7 repelling beads joined by 7 springs

Classical beads a to g move in a plane. Each of the springs ab, bc, be, cd, de, df, dg has the energy r²/2, and each of the 21 pairs of beads adds −ln r, r being their distance. Springs can cross. Enclose the lowest energy E₀.

Bounds are rounded outwards (lower ones down, upper ones up), the best c down, and energies in other dimensions up. Unless stated otherwise, gaps come from the printed bounds.

For any w > 0, −ln r ≥ m(w) − wr²/2 with m = (1 + ln w)/2, and equality at w = 1/r². Giving each pair a weight w leaves Σ m(w) plus a quadratic form in the positions, with the matrix Ω = L − L(w), where L is the springs' graph Laplacian and L(w) that of the weights. So Ω ⪰ 0 proves E₀ ≥ Σ m(w).

Equal weights. The degrees are 1, 3, 2, 4, 2, 1, 1, and det(λ − L) = λ(λ − 1)(λ − 2)(λ⁴ − 11λ³ + 38λ² − 44λ + 14). Its lowest nonzero root, 0.514, must cover the eigenvalue 7w of L(w), so w = 0.07342 (rounded down) and E₀ ≥ −16.93.

Paths. There are 7, 9, 3, 2 pairs at graph distances D = 1, 2, 3, 4. Try w = c/D². By Cauchy–Schwarz a pair's r² is at most D times the sum of r² along a shortest path, so it loads each spring there by c/D, shared equally among such paths. The loads, divided by c, are
cd de: 1 + 3/2 + (3/2)/3 + 1/4 = 3.25
df dg: 1 + 3/2 + 1/3 + 1/4 = 3.0833
ab: 1 + 2/2 + 1/3 + 2/4 = 2.8333
bc be: 1 + 2/2 + (3/2)/3 + 1/4 = 2.75
Loads up to 1 keep Ω ⪰ 0, so c ≈ 0.3077. The unrounded c gives m ≈ −0.0893, −0.7825, −1.1879, −1.4756 and E₀ ≥ −14.19. Testing Ω directly allows c = 0.3647, for −12.40.

Free weights. E is convex in the Gram matrix of the beads, so its minimum in 6 dimensions is easy to find, and its unrounded distances give the best w, here rounded down.
pairs | D | r | w | m | r in 2D
ab | 1 | 1.704 | 0.344 | −0.0336 | 1.70
bc be | 1 | 1.633 | 0.375 | 0.0096 | 1.63
cd de | 1 | 1.824 | 0.3 | −0.1020 | 1.83
df dg | 1 | 1.749 | 0.327 | −0.0589 | 1.75
ac ae | 2 | 3.257 | 0.0942 | −0.6812 | 3.26
bd | 2 | 3.167 | 0.0996 | −0.6533 | 3.18
ce | 2 | 1.381 | 0.524 | 0.1769 | 1.36
cf cg ef eg | 2 | 3.316 | 0.0909 | −0.6990 | 3.10–3.54
fg | 2 | 2.182 | 0.21 | −0.2803 | 2.15
ad | 3 | 4.871 | 0.0421 | −1.0839 | 4.88
bf bg | 3 | 4.663 | 0.0459 | −1.0406 | 4.68
af ag | 4 | 6.332 | 0.0249 | −1.3464 | 6.35
Ω has the diagonal 0.376, 1.715, 0.525, 2.604, 0.525, 0.21, 0.21, and exact elimination finds only the positive pivots 0.376, 0.569, 0.129, 0.02, 0.001, 0.0002. So E₀ ≥ −11.110. Weights of 14 digits (<0.01 s) give −11.100, and with the best of 150 descents in 2D,
−11.100 ≤ E₀ ≤ −11.080.

Relative to the spring energy, which the virial theorem fixes at 10.5, the gap is 56% with equal weights, 30% with paths, 13% with the best c and 0.19% with free weights. The relaxed optimum spans 3 dimensions (numerically), with Σx² = 32.4, 2.38, 0.954 along its principal axes. The trial has Σx² = 32.7, 3.23. Of the gap, from unrounded values, 0.2% is the quadratic form Ω, and the tangents lose 99.8%, led by the rows of cf (96.4%), ce (1.5%) and fg (1.4%). The best energies found in 1D (−9.836) and in 3D (−11.099) obey the same bound.